Zero-range trimers of two identical ¹⁶⁸Er bosons and one ³⁹K atom

Two identical ¹⁶⁸Er bosons and one ³⁹K atom are at rest in the continuum, with orbital angular momentum L = 0. Units are such that ħ²/2m = 13/56 and 1. The ¹⁶⁸Er–³⁹K pairs alone have zero-range s-wave forces, which act only while the third particle's wave number q is below Λ = 1. The scattering length is a = −30, −200, −3000, ∞, 1000, 100 or 10. Enclose the trimers' energies E = −B.

Bounds and ranges are rounded outwards (lower ends down, upper ends up), with λ rounded up. Percentage excesses and successive ratios come from the printed bounds.

Counting levels. Below the dimer threshold, the number of levels under −B equals the number of eigenvalues above 1 of the Skorniakov–Ter-Martirosian kernel K(q, q′) on 0 < q < Λ (Birman–Schwinger). With k = ħ²/2m, a pair ij and its spectator l have kinetic energy κp² + νq², where κ = kᵢ + kⱼ and ν = kₗ + kᵢkⱼ/κ, and d(q) is the pair's inverse scattering amplitude. Passing a particle k from a pair κ to a pair κ′ contributes w/(π sin φ) times the Legendre function Q₀(z) = artanh(1/z), where sin φ = k/√(κκ′) and w counts the exchanges:
¹⁶⁸Er–³⁹K has κ = 69/56 and ν ≈ 0.4205, so d(q) = √(0.3413q² + (56/69)B) − 1/a;
w = 1 and sin φ ≈ 0.8116 give K ≈ 0.3922 Q₀[((69/56)q² + (69/56)q′² + B)/(2qq′)]/√(d(q) d(q′)).
These decimals are rounded, and everything is calculated from the unrounded κ, ν and sin φ.

Scale invariance. At B = 1/a = 0 and without the cut-off, K multiplies q^(is − 1/2) by 2w sinh(φs)/[s sin 2φ cosh(πs/2)]. At s = 0 and φ ≈ 0.946876 this becomes 2wφ/sin 2φ, which is at most λ = 1.997. It falls to 1 at s₀ ∈ [0.92787, 0.92788], so when every a is infinite there is an Efimov tower, with energy ratios tending to exp(2π/s₀) ≈ 872.7. Since Q₀ is positive and falls as B grows, Schur's test rules out levels below −B if d(q) ≥ λq√(ν/κ) for all q < Λ. Take a = 10, where the threshold is at B ≈ 0.01232. The worst q is Λ, so B ≤ κ(λΛ√(ν/κ) + 1/a)² − νΛ² ≤ 1.56.

Sharper tests. A trace of K² or K⁴ below 1 also excludes levels. For two-sided bounds, K is interpolated at n Gauss points on each of about 6 panels (more at shallower depths). Analyticity bounds the error in the Hilbert–Schmidt norm by a δ ∝ 3⁻ⁿ, and no eigenvalue moves by more. For the lowest level:
test | B ≥ | B ≤ | its excess over the best lower bound | time
Schur's test | – | 1.56 | 3062% | <0.01 s
tr K² < 1 | – | 0.0517 | 4.8% | 0.03 s
tr K⁴ < 1 | – | 0.049392 | 0.11% | 0.03 s
n = 7, δ ≈ 0.077 | 0.033 | 0.062 | 26% | 0.06 s
n = 10, δ ≈ 0.0028 | 0.0489 | 0.0498 | 0.94% | 0.03 s
n = 14, δ ≈ 3.5×10⁻⁵ | 0.049333 | 0.049344 | 0.011% | 0.04 s
n = 19, δ ≈ 1.4×10⁻⁷ | 0.04933833 | 0.04933844 | 0.00022% | 0.06 s
At that level K's largest eigenvalues in size are about 1.000, 0.207, 0.049, 0.013 and 0.004; all but the 1 are slack in the traces. As the depth below threshold shrinks, the three highest eigenvalues rise (uncertified; the trace runs over all, unrounded):
depth | first | second | third | tr K²
4 | 0.0278 | 0.00017 | 1.5×10⁻⁶ | 0.0007713
0.4 | 0.2905 | 0.0203 | 0.00193 | 0.08479
0.04 | 0.9730 | 0.1969 | 0.0460 | 0.9878
0.004 | 1.847 | 0.5523 | 0.1689 | 3.747
0.0004 | 2.753 | 0.8511 | 0.2765 | 8.389
4×10⁻⁶ | 3.603 | 1.043 | 0.3453 | 14.20

The spectrum, with n = 19 (14 for the last column) and up to five levels. Depths are measured from the threshold.
a | threshold B | depths of the levels | any other is shallower than
−30 | 0 | [0.002295, 0.002296] | 4×10⁻¹²
−200 | 0 | [0.008767, 0.008768] | 4×10⁻¹²
−3000 | 0 | [0.01004, 0.01005]; [8.343×10⁻⁶, 8.344×10⁻⁶] | 4×10⁻¹²
∞ | 0 | [0.010140, 0.010141]; [1.1481×10⁻⁵, 1.1482×10⁻⁵]; [1.3155×10⁻⁸, 1.3156×10⁻⁸]; [1.5073×10⁻¹¹, 1.5076×10⁻¹¹] | 4×10⁻¹²
1000 | 1.232×10⁻⁶ | [0.01042, 0.01043]; [2.151×10⁻⁵, 2.152×10⁻⁵]; [2.386×10⁻⁷, 2.387×10⁻⁷] | 1×10⁻¹⁰
100 | 0.0001232 | [0.01294, 0.01295]; [0.0001052, 0.0001053] | 1×10⁻⁸
10 | 0.01232 | [0.03701, 0.03702]; [3.153×10⁻⁵, 3.155×10⁻⁵] | 1×10⁻⁶
At a = ∞ successive ratios lie in [883.1, 883.3], [872.6, 872.9] and [872.5, 872.9], against the limit of about 872.7. At a = −30, −200 and −3000 the trimer is Borromean, as no pair binds.